Barta bounds for the 2pσ level of NaHe¹²⁺ at R = 0.6

An electron in ℝ³ has H = −½Δ − 11/r_A − 2/r_B in atomic units, with A and B fixed 0.6 apart. With ξ = (r_A+r_B)/0.6 and η = (r_B−r_A)/0.6, 2pσ is f(ξ)g(η), where f has no node and g has one node. We enclose its energy E without any integral.

Bounds are rounded outwards (lower ones down, upper ones up). Gaps come from the printed bounds.

For E = −(50/9)p², 2r_Ar_B(H−E) acts on fg as the sum of
X = −(ξ²−1)∂² − 2ξ∂ + p²(ξ²−1) − 7.8ξ and Y = −(1−η²)∂² + 2η∂ + p²(1−η²) − 5.4η.
X's lowest eigenvalue α and Y's second β grow with p and cancel at 2pσ, so α + β ≥ 0 at some p proves E ≥ −(50/9)p². Barta's inequality, applied between the nodes, keeps them within the ranges of Xf/f and Yg/g for trial functions with the right numbers of nodes. These ratios have poles unless Xf and Yg vanish at the nodes.

From below, take p = 1.925, t = (ξ−1)/(ξ+1) in [0,1), and f = (ξ+1)^(1.03) e^(−1.925ξ)h(t). Then Xf/f has the term (3.85×2.03 − 7.8)ξ ≥ 0.0155, and the rest is −4.9955 − 1.0609t − [t(1−t)²h″ + (1 − 7.64t − 1.06t²)h′]/h. Put h = exp(∫v dt) with v = 0.13. That makes the rest
−5.1255 − 0.0846t + 0.1716t² − 0.0169t³,
whose turning and end values are −5.1255 at t = 0, −5.1362 at 0.26 and −5.0554 at 1. Adding the ξ term's 0.0155, α ≥ −5.121.
Put g = (η−0.73)exp(∫v dη) with v = ℓ + (η−0.73)(0.29 − 0.2η), where ℓ ≈ 1.5628 has the least degree that makes Yg vanish at 0.73. Then Yg/g = 3.7056 − 5.4η − 3.7056η² − (1−η²)(2.2616 + 0.7782η − 0.3504η² − 0.1744η³ + 0.04η⁴) + 2η(1.3511 + 0.436η − 0.2η²) − (−3.7017 − 3.5257η − 0.58η² + 0.4η³), the last bracket coming from differentiating the factor (η−0.73). That is
5.1458 + 0.0497η + 0.3583η² + 0.1526η³ − 0.3904η⁴ − 0.1744η⁵ + 0.04η⁶,
whose turning and end values are 5.1258 at η = −1, 5.1769 at −0.62, 5.1440 at −0.07, 5.2915 at 0.74 and 5.1817 at 1. So β ≥ 5.125, α + β ≥ 0.004, and E ≥ −(50/9)(1.925)² ≥ −20.59. Here and below, coefficients are shown rounded, but each step and value uses the exact ones.

From above, take p = 1.905, and f = (ξ+1)^(1.047) e^(−1.905ξ)h(t). Then Xf/f has the term (3.81×2.047 − 7.8)ξ ≤ −0.00093, and the rest is −5.0361 − 1.0962t − [t(1−t)²h″ + (1 − 7.526t − 1.094t²)h′]/h. Put h = exp(∫v dt) with v = 0.127. That makes the rest
−5.1631 − 0.1565t + 0.1712t² − 0.0161t³,
whose turning and end values are −5.1631 at t = 0, −5.2006 at 0.49 and −5.1645 at 1. Adding the ξ term's −0.00093, α ≤ −5.164.
Put g = (η−0.727)exp(∫v dη) with v = ℓ + (η−0.727)(0.28 − 0.159η), where ℓ ≈ 1.5420 has the least degree that makes Yg vanish at 0.727. Then Yg/g = 3.6290 − 5.4η − 3.6290η² − (1−η²)(2.1870 + 0.7409η − 0.2691η² − 0.1258η³ + 0.0253η⁴) + 2η(1.3384 + 0.3956η − 0.159η²) − (−3.6820 − 3.4020η − 0.56η² + 0.318η³)
= 5.1241 − 0.0621η + 0.1783η² + 0.2307η³ − 0.2944η⁴ − 0.1258η⁵ + 0.0253η⁶,
whose turning and end values are 4.9904 at η = −1, 5.1576 at −0.46, 5.1194 at 0.14, 5.1582 at 0.70 and 5.0760 at 1. So β ≤ 5.159, α + β ≤ −0.005, and E ≤ −(50/9)(1.905)² ≤ −20.16.

At p = 1.925, α's floor −5.121 becomes −6.05 without the coefficient 0.13. At p = 1.925, β's floor 5.125 becomes 3.43 with the node 0.73 at 0.68, 4.28 with the node 0.73 at 0.78, 4.12 without the coefficient 0.29 and 4.43 without the coefficient −0.2. Without (ξ+1)^(1.03), Xf/f would fall like −3.95ξ and give no bound.

Tuning p, the nodes and the polynomials in the two exponents, of the listed degrees in t and η, gives these bounds on E. It starts from a fit to the finite-difference results below. The slack is how far the floors lie under α and β at the true p.
degrees | lower | upper | gap/(−E) | slack under α, β | time
0, 1 | −33.1 | −18.3 | 73% | 0.9, 1 | 30 ms
0, 2 | −24.4 | −19.3 | 25% | 0.9, 0.3 | 40 ms
1, 3 | −20.47 | −20.18 | 1.4% | 0.002, 0.03 | 60 ms
1, 4 | −20.372 | −20.294 | 0.38% | 0.002, 0.002 | 60 ms
2, 5 | −20.366 | −20.349 | 0.084% | 0.0002, 0.002 | 60 ms
3, 7 | −20.35811 | −20.35790 | 0.0010% | <10⁻⁶, 2×10⁻⁵ | 70 ms
4, 9 | −20.358051 | −20.358007 | 0.00022% | <10⁻⁶, 7×10⁻⁶ | 90 ms

Finite differences, uncertified, give E ≈ −20.3580 and α = −β ≈ −5.148, with g vanishing at η ≈ 0.728.